The head of the 2 ← 0 band of ⁸⁸Sr³²S

For the ¹Σ⁺ state of ⁸⁸Sr³²S, let ρ = r/(2.471 Å) > 0 be the scaled bond length and z = 1 − 1/ρ. At rotational quantum number J, in cm⁻¹,

H_J = 0.1178(−d²/dρ² + J(J + 1)/ρ²) + V, V = 283000z² − 386000z³ − 635000z⁴ + 780000z⁵ + 20000000z⁶.

The constant B = 0.1178 belongs to the reduced mass 23.445 u. V was fitted to CCSD(T)/def2-TZVPP energies from 2.21 to 2.79 Å (rms error 1 cm⁻¹ about its unrounded minimum) and made to keep a single well outside that range; the rounded numbers define H_J.

Its eigenvalues are E(v, J), v = 0, 1, …. The R branch has lines R(J) = E(2, J + 1) − E(0, J). Find a J at which they stop rising and turn back, and prove it. All claims are about this model, not about experiment.

Bounds, including derived ones, are rounded outwards (lower ones down, upper ones up). Widths come from the rounded bounds, not all of which are printed.

An uncertified grid solution has rotational constants B₀ = 0.117530 and B₂ = 0.116440. With m = J + 1 the lines are then near 720.69 + 0.23397m − 0.00109m², highest at J ≈ 106.3. The centrifugal term −4Dm³, with D = 0.1178²/283000 = 4.90×10⁻⁸, moves this to 103.4, and the grid's own lines peak at J = 102. A proof needs opposite signs for

R(102) − R(101) = E(2, 103) − E(2, 102) − E(0, 102) + E(0, 101),
R(103) − R(102) = E(2, 104) − E(2, 103) − E(0, 103) + E(0, 102).

Upper bounds alone decide neither. Sharp lower bounds up to v = 2 need a rough one on v = 3. Sturm's theorem gives V ≥ 218000z² on z < 1. This Kratzer potential has the exact levels 218000·(1 − g/n²), with g = 218000/0.1178 = 1850594.23 and n = v + ½ + √(g + (J + ½)²). Hence E(3, 101) ≥ 2315 (n = 1367.646795), E(3, 102) ≥ 2338.6 (n = 1367.721565), E(3, 103) ≥ 2362.4 (n = 1367.797064) and E(3, 104) ≥ 2386.4 (n = 1367.873291).

At J = 103, the 3 functions ρ^(1523 + k) exp(−1510ρ), k = 0, 1, 2, have Ritz values θ = 1435.455, 1791.610, 2144.642, rounded up. The residuals (H − θᵢ)φᵢ of the Ritz vectors have the Gram matrix

G ≈ [33.301, −10.222, −1.3204; −10.222, 128.97, −29.259; −1.3204, −29.259, 311.89].

The distances to 2362.4 are d = 926.95, 570.79, 217.76. Lehmann's lower bounds are the eigenvalues of the matrix form of Temple's formula,

θᵢδᵢⱼ − Gᵢⱼ/√(dᵢdⱼ) ≈ [1435.419, 0.014, 0.003; 0.014, 1791.383, 0.083; 0.003, 0.083, 2143.209],

namely E(0, 103) ≥ 1435.418, E(1, 103) ≥ 1791.383 and E(2, 103) ≥ 2143.209.

The table's first two rows take their upper bounds from ρ^1523 to ρ^1525, times exp(−1510ρ), and each later row adds one power at either end. Widths of enclosures are relative to 2B = 0.2356, the spacing of lines near the band's origin. Bounds that are not printed are kept to 7 decimals. Lehmann's times leave out optimizing the Kratzer potential and the exponents.

lower bounds | width of E(0, 103) | width of E(2, 103) | R(102) − R(101) | R(103) − R(102) | time
Kratzer | 9350% | 41500% | [−120, 120] | [−120, 120] | 300 ms
Lehmann, 3 functions | 16% | 608% | [−1.5, 1.5] | [−1.5, 1.5] | 30 ms
Lehmann, 5 functions | 0.0084% | 595% | [−1.5, 1.5] | [−1.5, 1.4] | 30 ms
Lehmann, 7 functions | 8.5×10⁻⁵% | 0.72% | [−0.0012, 0.0024] | [−0.0036, −0.0001] | 30 ms
Lehmann, 9 functions | 4.2×10⁻⁵% | 0.033% | [0.00050, 0.00066] | [−0.00192, −0.00175] | 40 ms
Lehmann, 11 functions | 4.2×10⁻⁵% | 0.00038% | [0.0005784, 0.0005803] | [−0.0018349, −0.0018329] | 50 ms

Both signs are first decided with 9 functions. The last row gives

J | E(0, J) | E(2, J + 1) | R(J)
101 | [1387.6622077, 1387.6622078] | [2120.5791954, 2120.5791962] | [732.9169876, 732.9169885]
102 | [1411.4286229, 1411.4286230] | [2144.3461899, 2144.3461908] | [732.9175669, 732.9175679]
103 | [1435.4238584, 1435.4238585] | [2168.3395915, 2168.3395924] | [732.915733, 732.915734]

So the R branch of ⁸⁸Sr³²S turns back at J = 102, about 12.2 cm⁻¹ above the band's origin. The rigid estimate 106.3 is 4 lines too late, and the corrected one, 103.4, is 1 line too late.

Gaps and ratios use the printed bounds unless stated. Intermediate decimals and uncertified values are each rounded from full precision.